Temple's inequality for hard-core bosons on a square antiprism

The bonds ⟨ij⟩ are 1–2, 1–3, 1–7, 1–8, 2–3, 2–4, 2–8, 3–4, 3–5, 4–5, 4–6, 5–6, 5–7, 6–7, 6–8, 7–8. N bosons, at most one to a site, have H = Σ [V nᵢnⱼ − t(bᵢ†bⱼ + bⱼ†bᵢ)]. Enclose the lowest eigenvalue E₀ for
  (a) N = 2; t = 3; V = −2
  (b) N = 2; t = 1; V = 6
  (c) N = 2; t = 1; V = 1 on 1–2, 1–8, 2–3, 3–4, 4–5, 5–6, 6–7, 7–8 and 6 elsewhere

Bounds on energies and overlaps are rounded outwards (lower ones down, upper ones up). Percentages come from the rounded numbers as printed.

(a) No off-diagonal element is positive, so by Perron–Frobenius some ground state is nonnegative and has every symmetry. Up to the site permutations (1 2 3 4 5 6 7 8) and (1 3)(4 8)(5 7), the amplitudes (with their weights) are ψ₁ on 11000000 (8), ψ₂ on 10100000 (8), ψ₃ on 10010000 (8), ψ₄ on 10001000 (4). The weight w counts the configurations that share an amplitude. H is symmetric for the squared norm Σ wψ², and ⟨H⟩ = Σ wψ(Hψ)/Σ wψ². On the amplitudes, H acts as
  (Hψ)₁ = −8ψ₁ − 6ψ₂ − 6ψ₃
  (Hψ)₂ = −6ψ₁ − 2ψ₂ − 6ψ₃ − 6ψ₄
  (Hψ)₃ = −6ψ₁ − 6ψ₂ − 6ψ₃ − 6ψ₄
  (Hψ)₄ = −12ψ₂ − 12ψ₃

Delete row and column 3. What is left maps (1, 1, 1) to (−14, −14, −12), so none of its levels is below the smallest entry-by-entry ratio of the second vector to the first (Barta). By interlacing, the second level of these equations is at least β = −14. Then ⟨(H − E₀)(H − β)⟩ ≥ 0 gives E₀ ≥ ⟨H⟩ − σ²/(β − ⟨H⟩), for a state of variance σ² with ⟨H⟩ < β (Temple), while E₀ ≤ ⟨H⟩.

ψ = (3, 3, 4, 4) has Hψ = (−66, −72, −84, −84), and
  ⟨ψ|ψ⟩ = 72 + 72 + 128 + 64 = 336
  ⟨ψ|Hψ⟩ = −1584 − 1728 − 2688 − 1344 = −7344
  ⟨Hψ|Hψ⟩ = 34848 + 41472 + 56448 + 28224 = 160992
So ⟨H⟩ = −7344/336 = −153/7 ≤ −21.8571 and σ² = 160992/336 − (7344/336)² ≈ 1.4082. In terms of the three sums, Temple's bound is (β⟨ψ|Hψ⟩ − ⟨Hψ|Hψ⟩)/(β⟨ψ|ψ⟩ − ⟨ψ|Hψ⟩), so E₀ ≥ [−14·(−7344) − 160992]/[−14·336 + 7344] = −1212/55 ≥ −22.0364.

ψ = (11, 12, 14, 14) has Hψ = (−244, −258, −306, −312), and
  ⟨ψ|ψ⟩ = 968 + 1152 + 1568 + 784 = 4472
  ⟨ψ|Hψ⟩ = −21472 − 24768 − 34272 − 17472 = −97984
  ⟨Hψ|Hψ⟩ = 476288 + 532512 + 749088 + 389376 = 2147264
So ⟨H⟩ = −97984/4472 ≤ −21.9105 and σ² = 2147264/4472 − (97984/4472)² ≈ 0.0850. Then E₀ ≥ [−14·(−97984) − 2147264]/[−14·4472 + 97984] ≥ −21.9214. This state's squared overlap with the ground state is at least (β − ⟨H⟩)/(β − E₀) (Eckart), and so by the lower bound at least 0.998.

Hence −21.9214 ≤ E₀ ≤ −21.9105, a gap of 0.055% of the trial energy's depth below the best unsymmetrized configuration (at −2). Numerically (uncertified) E₀ ≈ −21.9134, so the lower bound has 73% of the slack.

(b) Now
  (Hψ)₁ = 4ψ₁ − 2ψ₂ − 2ψ₃
  (Hψ)₂ = −2ψ₁ + 6ψ₂ − 2ψ₃ − 2ψ₄
  (Hψ)₃ = −2ψ₁ − 2ψ₂ − 2ψ₃ − 2ψ₄
  (Hψ)₄ = −4ψ₂ − 4ψ₃

Delete row and column 3. What is left maps (1, 2, 5) to (0, 0, −8), so β = −8/5.

ψ = (1, 1, 3, 3) has Hψ = (−4, −8, −16, −16), and
  ⟨ψ|ψ⟩ = 8 + 8 + 72 + 36 = 124
  ⟨ψ|Hψ⟩ = −32 − 64 − 384 − 192 = −672
  ⟨Hψ|Hψ⟩ = 128 + 512 + 2048 + 1024 = 3712
So ⟨H⟩ = −672/124 = −168/31 ≤ −5.4193 and σ² = 3712/124 − (672/124)² ≈ 0.5661. Then E₀ ≥ [−(8/5)·(−672) − 3712]/[−(8/5)·124 + 672] = −206/37 ≥ −5.5676.

ψ = (3, 4, 10, 10) has Hψ = (−16, −22, −54, −56), and
  ⟨ψ|ψ⟩ = 72 + 128 + 800 + 400 = 1400
  ⟨ψ|Hψ⟩ = −384 − 704 − 4320 − 2240 = −7648
  ⟨Hψ|Hψ⟩ = 2048 + 3872 + 23328 + 12544 = 41792
So ⟨H⟩ = −7648/1400 = −956/175 ≤ −5.4628 and σ² = 41792/1400 − (7648/1400)² ≈ 0.0086. Then E₀ ≥ [−(8/5)·(−7648) − 41792]/[−(8/5)·1400 + 7648] = −4618/845 ≥ −5.4651. This state's squared overlap with the ground state is at least 0.999.

Hence −5.4651 ≤ E₀ ≤ −5.4628, a gap of 0.042% of the trial energy's depth below the best unsymmetrized configuration (at 0). Numerically E₀ ≈ −5.46410, so the upper bound has 57% of the slack.

(c) Now
  (Hψ)₁ = −ψ₁ − 2ψ₂ − 2ψ₃
  (Hψ)₂ = −2ψ₁ + 6ψ₂ − 2ψ₃ − 2ψ₄
  (Hψ)₃ = −2ψ₁ − 2ψ₂ − 2ψ₃ − 2ψ₄
  (Hψ)₄ = −4ψ₂ − 4ψ₃

Delete row and column 3. What is left maps (2, 1, 2) to (−4, −2, −4), so β = −2.

ψ = (1, 1, 2, 2) has Hψ = (−7, −4, −12, −12), and
  ⟨ψ|ψ⟩ = 8 + 8 + 32 + 16 = 64
  ⟨ψ|Hψ⟩ = −56 − 32 − 192 − 96 = −376
  ⟨Hψ|Hψ⟩ = 392 + 128 + 1152 + 576 = 2248
So ⟨H⟩ = −376/64 = −47/8 = −5.875 and σ² = 2248/64 − (376/64)² ≈ 0.6094. Then E₀ ≥ [−2·(−376) − 2248]/[−2·64 + 376] = −187/31 ≥ −6.0323.

ψ = (8, 6, 14, 13) has Hψ = (−48, −34, −82, −80), and
  ⟨ψ|ψ⟩ = 512 + 288 + 1568 + 676 = 3044
  ⟨ψ|Hψ⟩ = −3072 − 1632 − 9184 − 4160 = −18048
  ⟨Hψ|Hψ⟩ = 18432 + 9248 + 53792 + 25600 = 107072
So ⟨H⟩ = −18048/3044 = −4512/761 ≤ −5.9290 and σ² = 107072/3044 − (18048/3044)² ≈ 0.0212. Then E₀ ≥ [−2·(−18048) − 107072]/[−2·3044 + 18048] = −8872/1495 ≥ −5.9345. This state's squared overlap with the ground state is at least 0.998.

Hence −5.9345 ≤ E₀ ≤ −5.9290, a gap of 0.093% of the trial energy's depth below the best unsymmetrized configuration (at 0). Numerically E₀ ≈ −5.93110, so the lower bound has 62% of the slack.